Randomly frozen atoms in a harmonic lattice of corner-sharing octahedra: the zero-point energy

Atoms of mass 1 on the infinite lattice of corner-sharing octahedra (the anion sites of a cubic perovskite) have one displacement x each. A site has 8 neighbours. A bond costs ½K(x_i − x_j)², with K = 1. Independently, with probability 1/3, each atom is frozen in place.
Bound the quantum ground-state energy per atom, e, with ħ = 1.

Bounds and ranges, including those in percent, are rounded outwards (lower ends down, upper ends up). Gaps and other percentages come from the printed bounds.

Let ξ = 1 or 0 be the factor on an atom's inverse mass, so that ξ_k = ⟨ξᵏ⟩ = 2/3 for every k ≥ 1. With D the force-constant matrix in mass-weighted coordinates, e = ½ tr √D per atom. This is 1.384193 to 1.384222 if every ξ = 1, and 0 if every ξ = 0. It is jointly concave in the ξ's and, as a trace norm, jointly convex in their square roots. By Jensen's inequality, the uniform crystal with ξ = 2/3 gives e ≤ 1.131, and that with ξ = 4/9 = ⟨√ξ⟩² gives e ≥ 0.922. The latter is also the energy of two pure domains, up to rounding.

At most μ₀ = 2/3 mode per atom can have ω > 0. The moments μ_k = tr Dᵏ per atom are sums over closed walks on the atoms. Staying has the weight 8/m, and stepping along a bond −K/m. Using one atom j times brings a factor ξ_j:
μ₁ = 8ξ₁ = 16/3
μ₂ = 64ξ₂ + 8ξ₁² = 416/9
μ₃ = 512ξ₃ + 192ξ₁ξ₂ − 16ξ₁³ = 11392/27
μ₄ = 4096ξ₄ + 2048ξ₁ξ₃ + 1032ξ₂² − 400ξ₁²ξ₂ + 48ξ₁⁴ = 107744/27
μ₅ = 32768ξ₅ + 20480ξ₁ξ₄ + 20800ξ₂ξ₃ − 2880ξ₁²ξ₃ − 2960ξ₁ξ₂² + 1440ξ₁³ξ₂ − 160ξ₁⁵ = 9410176/243

Now 2e sums ω over the modes, and μ_k sums ω²ᵏ. By Hölder's inequality, e ≤ ½√(μ₀μ₁) ≤ 0.9429 and e ≥ ½√(μ₁³/μ₂) ≥ 0.9058. Polynomials that are nonnegative for ω ≥ 0 and have no odd power beyond ω, summed over the modes, do better:
(ω − 2)²(ω − 3)²(ω² + 10ω + 31) = ω⁶ − 32ω⁴ + 583ω² − 1500ω + 1116 ≥ 0, so 3000e ≤ 1116μ₀ + 583μ₁ − 32μ₂ + μ₃, or e ≤ 0.9321.
ω(ω − 3)⁴(ω³ + 12ω² + 52.2ω + 86.4) = ω⁸ − 37.8ω⁶ + 567ω⁴ − 5103ω² + 6998.4ω ≥ 0, so 13996.8e ≥ 5103μ₁ − 567μ₂ + 37.8μ₃ − μ₄, or e ≥ 0.9263.

Such polynomials with n double roots need the moments up to μ_2n, and the best roots are Gauss nodes. The moments are exact, from an expansion in the fluctuations of ξ with the listed number of terms.
n | μ_2n/μ_(2n−1) | terms | e ≥ | e ≤ | gap/upper bound | seconds from n − 1 to n
2 | 9.46 | 370 | 0.9285 | 0.9318 | 0.35% | 0.003
3 | 9.90 | 4032 | 0.93081 | 0.93124 | 0.046% | 0.008
4 | 10.2 | 41046 | 0.931123 | 0.931192 | 0.0074% | 0.06
5 | 10.4 | 407366 | 0.931174 | 0.931186 | 0.0013% | 0.8
In all, 0.931174 ≤ e ≤ 0.931186.

The random mixture lies 0.905% to 0.910% above two pure domains. At other probabilities, with n = 4:
probability | μ₁ | μ₂ | e ≥ | e ≤ | excess over domains
0.1 | 7.2 | 64.08 | 1.24919 | 1.24979 | 0.27% to 0.33%
0.25 | 6 | 52.5 | 1.045404 | 1.045553 | 0.69% to 0.72%
0.5 | 4 | 34 | 0.700867 | 0.700880 | 1.265% to 1.270%
0.75 | 2 | 16.5 | 0.352089 | 0.352090 | 1.743% to 1.746%
0.9 | 0.8 | 6.48 | 0.141194 | 0.141195 | 2.002% to 2.006%